Bottom of the lowest band, from local energies, in a rectangular lattice with plane group p2mg

A particle in the infinite continuum has H = −∇² + V, where

V = −C₁ − 0.8 C₂
C₁ = sin x sin y
C₂ = cos 2x cos y

The coordinates are the phases bᵢ·r of the cell's reciprocal basis, so ∇² = ∂x² + 1.5∂y², with energies in units of ħ²b₁²/2m. Reciprocal vectors G = (h, j) have integer entries, and |G|² = h² + 1.5j². Bound the least energy E₀, which is measured from V's mean.

Bounds are rounded outwards (lower ones down, upper ones up). Percentages come from the printed numbers.

Term by term V ≥ −(1×1 + 0.8×1) = −1.8, and subdividing the cell proves V ≥ v = −1.29. To improve on E₀ ≥ −1.29, write H = (∇ + ∇S)†·(∇ + ∇S) + ε, with S real and periodic. Here ε = V + ∇²S − |∇S|² is the local energy of exp(−S). The first term is nonnegative and annihilates exp(−S), so min ε ≤ E₀ ≤ max ε (Barta).

Build S from C₁ and C₂. Each symmetrized wave C below has −∇²C = tC, so its coefficient in ∇Cᵢ·∇Cⱼ is that in CᵢCⱼ times (tᵢ + tⱼ − t)/2.

wave | t | size at most
C₁ | 2.5 | 1
C₂ | 5.5 | 1
C₃ = cos 2x | 4 | 1
C₄ = cos 2y | 6 | 1
C₅ = sin x sin 2y | 7 | 1
C₆ = cos 2x cos 2y | 10 | 1
C₇ = sin 3x sin 2y | 15 | 1
C₈ = cos 4x | 16 | 1
C₉ = cos 4x cos 2y | 22 | 1

C₁² = 1/4 − (1/4) C₃ − (1/4) C₄ + (1/4) C₆, so |∇C₁|² = 5/8 − (1/8) C₃ + (1/8) C₄ − (5/8) C₆
C₁C₂ = −(1/4) C₅ + (1/4) C₇, so ∇C₁·∇C₂ = −(1/8) C₅ − (7/8) C₇
C₂² = 1/4 + (1/4) C₄ + (1/4) C₈ + (1/4) C₉, so |∇C₂|² = 11/8 + (5/8) C₄ − (5/8) C₈ − (11/8) C₉

For S = s₁C₁ + s₂C₂, ε has mean −0.625 s₁² − 1.375 s₂², and its terms include C₁ times −1 − 2.5 s₁ and C₂ times −0.8 − 5.5 s₂.

The coefficients −0.4 and −8/55 would make ∇²S cancel V. Tuned for a term-by-term estimate, S = −0.4 C₁ − 0.14 C₂ gives
ε = −0.12695 − 0.03 C₂ + 0.02 C₃ − 0.03225 C₄ + 0.014 C₅ + 0.1 C₆ + 0.098 C₇ + 0.01225 C₈ + 0.02695 C₉.
The waves add up to at most 0.3335 in size, so E₀ ≥ −0.461.

Tuned for the true minimum, S = −0.37 C₁ − 0.14 C₂ gives
ε = −0.1125125 − 0.075 C₁ − 0.03 C₂ + 0.0171125 C₃ − 0.0293625 C₄ + 0.01295 C₅ + 0.0855625 C₆ + 0.09065 C₇ + 0.01225 C₈ + 0.02695 C₉.
At (π/2, π), ε ≈ −0.235, and subdivision proves −0.244 ≤ ε ≤ 0.09 everywhere.

Since min ε is concave in S, it can be maximized numerically, and then proved by subdivision. The listed waves join S in order of their terms' sizes in the last ε above. The shortfall is measured from the upper end of −0.126112 ≤ E₀ ≤ −0.126111, which Ritz's method and a Schur complement give in 469 fully symmetric functions (the ground state is positive, so it has that symmetry).

waves in S | rounded coefficients of C₁, C₂ | E₀ ≥ | relative shortfall | time
C₁ and C₂ | −0.37, −0.14 | −0.244 | 93% | 26 ms
+ C₆, C₇ | −0.36, −0.15 | −0.205 | 63% | 41 ms
+ C₃, C₄, C₉ | −0.39, −0.14 | −0.154 | 22% | 51 ms
+ C₅, C₈ | −0.39, −0.14 | −0.144 | 14% | 62 ms
+ 9 more from the previous row's ε | −0.39, −0.14 | −0.1288 | 2.1% | 0.1 s
+ 18 more from the previous row's ε | −0.39, −0.14 | −0.12626 | 0.12% | 0.4 s

Add one wave to C₁ and C₂ and optimize again, for six of the seven others. C₄ with a rounded coefficient of −0.0062 gives E₀ ≥ −0.231 (removing 11% of the shortfall), C₆ with 0.012 gives −0.236 (6.8%) and C₇ with 0.0064 gives −0.218 (22%). C₃, C₅ and C₉ each remove little or nothing.

Second-order perturbation theory gives −1²×(1/4)/2.5 − 0.8²×(1/4)/5.5 ≈ −0.1291, which is provably too low, by about 2.4% of |E₀|.